Bounds on the magnetization of the extended Hubbard model of poly(2,6-pyridinylene sulfide)

An infinite chain of C5H3NS units is modelled by one π orbital on each of the sites A, C, D, E, F (carbon); B (imine nitrogen); G (sulfur). Each cell's bonds, with the far end's cell offset in brackets, are of four types:
  α: A–B, B–C, with t = 2.4
  β: A–F, C–D, with t = 2.4
  γ: D–E, E–F, with t = 2.4
  δ: C–G, G–A(1), with t = 1.7
Coordination numbers are 3 for A and C, and 2 for B, D, E, F and G.

  H = Σ_bonds [−t T_ij + V q_i q_j] + Σ_sites [(U/2) q_i² + ε q_i],

with T_ij = Σ_σ (c†_iσ c_jσ + h.c.) and q_i = n_i − Z_i. Here V = 3 and U = 10; ε = 0, Z = 1 on A, C, D, E and F; ε = −1.2, Z = 1 on B; ε = 0, Z = 2 on G. Energies are in eV. There are n = 15/14 electrons per site, or 15/2 per cell (the neutral chain has 8 per cell, so it is doped). Let m be twice the total Sᶻ per site, and e(m) the lowest energy per site at that m. How large can m be in a ground state, with and without a field term −b m?

Bounds are rounded outwards (lower ones down, upper ones up), the lines' intercepts down and trial values Φ up. Percentages come from the printed numbers, and the percentage of saturation is rounded up.

Lower bounds come from Anderson's argument. In a symmetry-averaged state equivalent terms have equal means, so one cell of H − μ Σ q_i − 2bSᶻ has the same mean as any cluster operator h with the same total coefficient for each type of term. That mean is at least the lowest level of h over all particle numbers, or the sum of these if several clusters share h. The equivalent sites are A ~ C and D ~ F. The coefficients are optimized on the sites B0 C0 D0 G0 (I) and A0 D0 E0 F0 (II), and then on A0 B0 C0 D0 E0 F0 G0 and B0 C0 D0 E0 F0 G0 A1, in 16 s a point. Sites are named by position, so B1 is site B of cell 1. Upper bounds are from matrix-product states of bond dimension up to 56. The gap between the two is given relative to the energy 1.807 that the lowest trial state gains over uncorrelated sites, filled at random so as to minimize just the on-site terms. These have energy 0.374.

At m = 3/14, with sites numbered from 1 as listed, the coefficients on four sites, at μ = −2.5 and b = 1.38, round to
  h on I = −4.8 T_12 − 2.88 T_23 − 3.4 T_24 + 9.79 q_2² + 5 q_1² + 2.52 q_3² + 5 q_4² + 6 q_1 q_2 + 4.92 q_2 q_3 + 6 q_2 q_4 + 1.3 q_1 + 4.9 q_2 + 2.29 q_3 + 2.5 q_4 − 4.74 Sᶻ_2 − 2.76 Sᶻ_1 − 0.12 Sᶻ_3 − 2.76 Sᶻ_4.
  h on II = −1.92 T_14 − 1.72 T_23 − 3.08 T_34 + 0.21 q_1² + 1.1 q_2² + 6.38 q_4² + 5 q_3² + 1.08 q_1 q_4 + 1.7 q_2 q_3 + 4.3 q_3 q_4 + 0.1 q_1 + 0.65 q_2 + 2.06 q_4 + 2.5 q_3 − 0.78 Sᶻ_1 − 1.28 Sᶻ_2 − 4.12 Sᶻ_4 − 2.76 Sᶻ_3.
With 0, 1, 2, … electrons the lowest levels are about 46.74, 14.26, −0.62, −8.49, −8.924, −8.923, −5.34, 6.49, 36.72 on I; 14.46, 0.14, −4.56, −6.364, −6.373, −5.79, −2.40, 6.37, 25.08 on II. The proved minima give e ≥ [−8.9241 − 6.3727 + 2.5 × 0.5 + 1.38 × 1.5]/7 ≥ −1.711. A separate certificate, not shown, has less rounded coefficients, and its own minima over all particle numbers give −1.710.

At m = 11/14, the coefficients on four sites, at μ = −2.39 and b = 3.55, round to
  h on I = −4.8 T_12 − 1.24 T_23 − 3.4 T_24 + 9.97 q_2² + 5 q_1² + 2.43 q_3² + 5 q_4² + 6 q_1 q_2 + 9.09 q_2 q_3 + 6 q_2 q_4 + 1.19 q_1 + 5.58 q_2 + 0.22 q_3 + 2.39 q_4 − 10.97 Sᶻ_2 − 7.1 Sᶻ_1 − 2.31 Sᶻ_3 − 7.1 Sᶻ_4.
  h on II = −3.56 T_14 − 1.64 T_23 − 3.16 T_34 + 0.03 q_1² + 0.95 q_2² + 6.62 q_4² + 5 q_3² − 3.09 q_1 q_4 + 1.9 q_2 q_3 + 4.1 q_3 q_4 − 0.8 q_1 + 0.37 q_2 + 4.19 q_4 + 2.39 q_3 − 3.23 Sᶻ_1 − 1.79 Sᶻ_2 − 10.1 Sᶻ_4 − 7.1 Sᶻ_3.
The levels are about 52.72, 14.08, −1.78, −8.94, −11.130, −11.132, −8.64, 1.86, 39.48 on I; 9.36, −5.02, −9.88, −11.111, −11.118, −11.119, −9.21, 1.23, 21.66 on II. The proved minima give e ≥ [−11.1323 − 11.1189 + 2.39 × 0.5 + 3.55 × 5.5]/7 ≥ −0.219. A separate certificate with less rounded coefficients gives −0.218.

The table's other lower bounds, including all those on 7 sites, come from separate certificates that are not shown. Unless stated otherwise, what follows uses the better lower bound in each row. Full polarization is m = 13/14. Each certificate holds at every m, as a line of slope b below e(m).
m | lower bound, 4 sites | lower bound, 7 sites | upper bound | gap | the better bound's line
0 | −1.836 | −1.534 | −1.433 | 5.6% | −1.534
3/14 | −1.710 | −1.364 | −1.252 | 6.2% | −1.642 + 1.297m
5/14 | −1.484 | −1.137 | −1.036 | 5.6% | −1.731 + 1.661m
1/2 | −1.102 | −0.885 | −0.789 | 5.3% | −1.849 + 1.927m
9/14 | −0.693 | −0.588 | −0.520 | 3.8% | −2.169 + 2.459m
11/14 | −0.218 | −0.191 | −0.168 | 1.3% | −2.836 + 3.366m
13/14 | 0.290 | 0.290 | 0.293 | 0.17% | –
At full polarization any large enough b will do, so no line is listed.

Without a field, no line may lie above a trial energy at the ground state's m. Here the state with m = 0 reaches −1.433, so m ≤ (−1.433 + 1.642)/1.297 ≤ 0.17. That is 19% of saturation at most. By convexity and spin reversal e(0) is the minimum, so full polarization costs at least 0.290 + 1.433 = 1.723 and at most 0.293 + 1.534 = 1.827 eV per site. To beat the state with m = 11/14, saturation needs b ≥ (0.290 + 0.168)/(1/7) ≥ 3.206.

In a field, m minimizes e − bm. A line a + sm and a trial value Φ of e − bm then require a + (s − b)m ≤ Φ.
  At b = 0.7 the state with m = 0 reaches −1.433, so m ≤ (−1.433 + 1.731)/(1.661 − 0.7) ≤ 0.32.
  At b = 1.3 the state with m = 3/14 reaches −1.530, so m ≤ (−1.530 + 1.849)/(1.927 − 1.3) ≤ 0.51.
  At b = 2 the state with m = 9/14 reaches −1.805, so m ≥ (−1.805 + 1.642)/(1.297 − 2) ≥ 0.23 and m ≤ (−1.805 + 2.836)/(3.366 − 2) ≤ 0.76.
  At b = 2.7 the state with m = 11/14 reaches −2.289, so m ≥ (−2.289 + 1.849)/(1.927 − 2.7) ≥ 0.56 and m ≤ (−2.289 + 2.836)/(3.366 − 2.7) ≤ 0.83.

Convexity also brackets the field that holds a given m between chords:
  m = 3/14: b ≥ (−1.364 + 1.433)/(3/14) ≥ 0.32 and b ≤ (−0.520 + 1.364)/(3/7) ≤ 1.97
  m = 5/14: b ≥ (−1.137 + 1.433)/(5/14) ≥ 0.82 and b ≤ (−0.520 + 1.137)/(2/7) ≤ 2.16
  m = 1/2: b ≥ (−0.885 + 1.252)/(2/7) ≥ 1.28 and b ≤ (−0.168 + 0.885)/(2/7) ≤ 2.51
  m = 9/14: b ≥ (−0.588 + 1.036)/(2/7) ≥ 1.56 and b ≤ (−0.168 + 0.588)/(1/7) ≤ 2.94
  m = 11/14: b ≥ (−0.191 + 0.520)/(1/7) ≥ 2.30 and b ≤ (0.293 + 0.191)/(1/7) ≤ 3.39